One electron on the bare nuclei of CH₃O₂P (SMILES O=C(O)P)

The 7 nuclei of CH₃O₂P are fixed by this idealized Z-matrix, in bohr and degrees:
O1
C2 O1 2.3
O3 C2 2.55 O1 122
P4 C2 3.4 O1 119 O3 180
H5 O3 1.85 C2 104 O1 0
H6 P4 2.65 C2 97 O1 −130
H7 P4 2.65 C2 97 O1 −30
One nonrelativistic electron in ℝ³ has H = −½Δ − Σ Zᵢ/rᵢ in atomic units. We enclose the deepest levels of this ion, CH₃O₂P³⁹⁺.

Bounds are rounded outwards (lower ones down, upper ones up). Percentages come from the printed numbers.

Near a nucleus Z, the other 6 attract by Φ + U₁ + U₂ + …, where the multipole Uₗ has the angular mean square (Mₗrˡ)²/(2l+1), so M₁ is the field. Its 1s level should be near e = −Z²/2 − Φ. Distances are shown rounded, but all sums use them unrounded.
O1: Φ = 6/2.3 + 8/4.24 + 15/4.94 + 1/4.22 + 1/6.42 + 1/5.02 ≈ 8.121, so e ≈ −40.121. The fields, 1.1 from C2, 0.61 from P4, 0.44 from O3, 0.056 from H5 and 2 more, combine to M₁ = 2.08; M₂ = 0.619 and M₃ = 0.224.
O3: Φ = 8/4.24 + 6/2.55 + 15/5.14 + 1/1.85 + 1/5.38 + 1/6.83 ≈ 8.027, so e ≈ −40.027. The fields, 0.92 from C2, 0.57 from P4, 0.44 from O1, 0.29 from H5 and 2 more, combine to M₁ = 1.75; M₂ = 0.471 and M₃ = 0.196.
P4: Φ = 8/4.94 + 6/3.4 + 8/5.14 + 1/6.66 + 2×1/2.65 ≈ 5.843, so e ≈ −118.343. The fields, 0.52 from C2, 0.33 from O1, 0.30 from O3, 0.14 from H6 and 2 more, combine to M₁ = 1.09; M₂ = 0.200 and M₃ = 0.072.

Cutting space into disjoint balls and their exterior, with Neumann conditions, lowers every level. For a nucleus alone in a ball of radius d, the slopes of hydrogen's regular s and p solutions at Zd give floors, in units of Z²: P (d = 1) has its first two levels above −0.501×225 and −0.126×225; O (d = 0.9) has its first two levels above −0.501×64 and −0.167×64; C (d = 0.7) has no level under −0.522×36; H (d = 0.5) has no level under −3.056. In P4's ball the others attract by at most Σ Z/(distance − 1) ≈ 8/3.94 + 6/2.4 + 8/4.14 + 1/5.66 + 2×1/1.65, which rounds up to 7.9. The exterior's potential is harmonic, so it is lowest on some ball's surface. For each ball, here are that attraction, the floors under its first two levels, and the floor under the potential on its surface.
ball | others | first | second | surface
O1 | 11.2 | −43.3 | −21.9 | −20.1
C2 | 15.8 | −34.6 | – | −24.4
O3 | 11.1 | −43.2 | −21.8 | −20.0
P4 | 7.9 | −120.7 | −36.3 | −22.9
H5 (the worst H) | 12.9 | −16.0 | – | −14.9
So at most 3 levels lie under ρ = −36.3, set by P4's second level, and the ground energy is at least −120.7, against −800 for the united atom. The balls tried give no ρ a full hartree above the 1s levels of C, so those aren't enclosed.

With that count, Temple's lower bound lies about σ²/(−36.3 − e) under the energy of a trial function with variance σ². A plain 1s has σ² ≈ M₁²/Z² + 9M₂²/2Z⁴ + 45M₃²/Z⁶. The factor 1 + Σ Uₗ(1/(lZ²) + r/((l+1)Z)), over l ≤ L, cancels those multipoles and gains about 9M₁²/4Z⁴ + 15M₂²/2Z⁶ + 525M₃²/8Z⁸.
O1: σ² ≈ 2.08²/64 + 0.619²/910 + 0.224²/5825 ≈ 0.068, and with every remainder bounded it is at most 0.069, costing 0.069/3.82 = 0.018. Polarizing gains 0.0024 + 1.1×10⁻⁵ + 2.0×10⁻⁷, and leaves σ² ≤ 0.00065, 6.0×10⁻⁵, 4.6×10⁻⁵ for L = 1, 2, 3.
O3: σ² ≈ 1.75²/64 + 0.471²/910 + 0.196²/5825 ≈ 0.048, and with every remainder bounded it is at most 0.049, costing 0.049/3.73 = 0.013. Polarizing gains 0.0017 + 6.3×10⁻⁶ + 1.5×10⁻⁷, and leaves σ² ≤ 0.00036, 3.3×10⁻⁵, 2.4×10⁻⁵ for L = 1, 2, 3.
P4: σ² ≈ 1.09²/225 + 0.200²/11250 + 0.072²/253125 ≈ 0.0053, and with every remainder bounded it is at most 0.0054, costing 0.0054/82.0 = 6.6×10⁻⁵. Polarizing gains 5.3×10⁻⁵ + 2.6×10⁻⁸ + 1.3×10⁻¹⁰, and leaves σ² ≤ 4.0×10⁻⁶, 4.3×10⁻⁸, 2.1×10⁻⁸ for L = 1, 2, 3.

Lehmann's method treats the 3 functions together: if (H−λ)(H−ρ) is negative on the span of m of them, m levels lie between λ and ρ. Terms between sites are bounded by Cauchy–Schwarz. This and Ritz's upper bounds take 0.3 s of interval arithmetic. The table has each level's enclosure without polarization, its widths before rounding as L grows, and the best enclosure.
level | near | L=0 | widths at L=1, 2, 3 | best | width/Φ
1 | P4 | [−118.343131, −118.343065] | 5×10⁻⁸, 5×10⁻¹⁰, 2×10⁻¹⁰ | [−118.343119078, −118.343119076] | 3×10⁻⁸%
2 | O1 | [−40.139, −40.120] | 0.0002, 1×10⁻⁵, 1×10⁻⁵ | [−40.12296, −40.12294] | 0.0002%
3 | O3 | [−40.040, −40.026] | 0.0001, 8×10⁻⁶, 5×10⁻⁶ | [−40.028207, −40.028200] | 9×10⁻⁵%

The O levels spread over at least 0.0947, from O1 up to O3. To more digits O1's e is in [−40.1205492, −40.1205491], so level 2 lies between 0.00239 and 0.00242 below it. The balls' −120.7 was 2.0% too low.